Bounds on the addition energy of a 10-site piece of the triangular lattice in the extended Hubbard model

The sites, with one orbital each, lie on a triangular grid:

 1   2
   3   4   5       6
         7   8   9
          10

The 14 nearest-neighbour bonds are 1–2–3–4–5, 7–8–9, 1–3, 2–4, 4–7, 5–7, 5–8, 6–9, 7–10 and 8–10. The Hamiltonian is H = −t Σ hᵢⱼ + U Σ nᵢ↑nᵢ↓ + V Σ (nᵢ − 1)(nⱼ − 1), where hᵢⱼ = Σσ (c†ᵢσ cⱼσ + h.c.) hops along a bond. Here t = 1, U = 4 and V = 1 on the bonds, so energies are in units of t.

E(N) is the lowest energy of this finite lattice model with N electrons and any spin. We bound Δ = E(9) + E(7) − 2E(8).

Bounds are rounded outwards (lower ones down, upper ones up). Differences and percentages come from the printed numbers.

The one-electron levels are −3.2249, −2.3386, −1.1377, −0.4411, 0.3173, 0.7129, 1, 1.3007, 1.7074 and 2.1040, so eight free electrons close a shell below a gap of 0.7584. Site by site, the frontier orbitals are (0.38, 0.08, 0.08, −0.43, −0.38, −0.29, 0.03, 0.23, −0.13, 0.59) at −0.4411 and (0.36, −0.06, −0.06, −0.28, 0.44, −0.42, −0.23, 0.38, 0.13, −0.46) at 0.3173. The interaction alone is least for occupations such as 1111011100, 1111111100 and 1111111110, with 7, 8 and 9 electrons.

energy | N = 7 | N = 8 | N = 9 | second difference
free electrons | −13.8435 | −14.2846 | −13.9673 | 0.7584
least interaction energy | 0 | 0 | 0 | 0
best determinant found (upper bounds) | −9.830 | −9.536 | −8.183 | 1.059
Lanczos vector (upper bounds) | −10.653 | −10.554 | −9.179 | 1.276

The Lanczos vectors have spins 1/2, 0 and 1/2. To prove Δ > 0, lower bounds on E(7) and E(9) must add up to more than 2×(−10.554) = −21.108. For each N we minimize ⟨H⟩ over moments for which ⟨A†B⟩ is a positive semidefinite matrix and ⟨A†(Σnᵢ − N)⟩ = 0, averaging over the symmetry (2↔3), and verify the dual solution in interval arithmetic. For N = 7 and 9 every multiplet has a member with total Sᶻ = ½, so that is fixed too. Rung 0 draws A and B from 1, cᵢσ, nᵢ, nᵢ↑nᵢ↓, cᵢ↑cᵢ↓ and the spins Sᵢ, and each later rung adds a family, all together with adjoints, spin-rotated images and i ↔ j.

rung | added | most moments | seconds | E(7) ≥ | E(8) ≥ | E(9) ≥ | Δ ≥ | Δ ≤
0 | – | 505 | 0.3 | −14.283 | −14.836 | −14.256 | −7.431 | 9.840
1 | nᵢ↓cᵢ↑ on the 10 sites | 725 | 0.6 | −12.632 | −12.545 | −11.451 | −2.975 | 5.258
2 | c†ᵢσ cⱼσ′ and cᵢσ cⱼσ′ on the 14 bonds | 2331 | 12 | −11.203 | −11.178 | −9.985 | −0.080 | 2.524
3 | Sᶻᵢcⱼ↑ + S⁻ᵢcⱼ↓ on the 14 bonds | 3313 | 24 | −11.043 | −10.962 | −9.759 | 0.306 | 2.092

Rung 3 is the first to prove Δ > 0. By the last, eight electrons are favoured over both 7 and 9 for every chemical potential between −10.554 + 11.043 = 0.489 and −9.759 + 10.554 = 0.795. The last brackets on the three energies are 0.390, 0.408 and 0.580 wide, which makes that on Δ 1.786 wide, or 140% of the trial states' |Δ|.

Rung 2 gives these bounds when it is told less about the sector.

rung 2 with | E(7) ≥ | E(8) ≥ | E(9) ≥ | Δ ≥ | Δ ≤
no condition on Sᶻ | −11.326 | −11.178 | −10.070 | −0.288 | 2.524
only ⟨Σnᵢ⟩ = N | −11.327 | −11.180 | −10.077 | −0.296 | 2.528

These are some of the last rung's uncertified moments, with the symmetry-averaged trial states' in brackets.

moment | N = 7 | N = 8 | N = 9
⟨n₁⟩ | 0.651 (0.635) | 0.794 (0.762) | 0.971 (1.020)
⟨n₂⟩ | 0.649 (0.654) | 0.671 (0.655) | 0.767 (0.746)
⟨n₄⟩ | 0.822 (0.823) | 0.937 (0.953) | 1.000 (1.030)
⟨n₅⟩ | 0.651 (0.646) | 0.754 (0.762) | 0.919 (0.922)
⟨n₆⟩ | 0.654 (0.655) | 0.858 (0.900) | 0.945 (0.956)
⟨n₇⟩ | 0.696 (0.689) | 0.727 (0.691) | 0.801 (0.736)
⟨n₈⟩ | 0.792 (0.798) | 0.827 (0.801) | 0.898 (0.886)
Σ⟨nᵢ↑nᵢ↓⟩ | 0.579 (0.658) | 0.772 (0.853) | 0.980 (1.120)

Around other electron numbers, rung 2 gives:

N | E(N) ≥ | E(N) ≤ | Δ ≥ | trial Δ | Δ ≤
4 | −6.906 | −6.739 | – | – | –
5 | −9.166 | −8.938 | 0.262 | 0.939 | 1.395
6 | −10.708 | −10.198 | 0.027 | 0.805 | 1.825
7 | −11.203 | −10.653 | −0.580 | 0.554 | 1.654
8 | −11.178 | −10.554 | −0.080 | 1.276 | 2.524
9 | −9.985 | −9.179 | −0.975 | 0.686 | 2.298
10 | −8.155 | −7.118 | −1.083 | 0.659 | 2.733
11 | −5.334 | −4.398 | −1.080 | 0.944 | 2.816
12 | −1.721 | −0.734 | – | – | –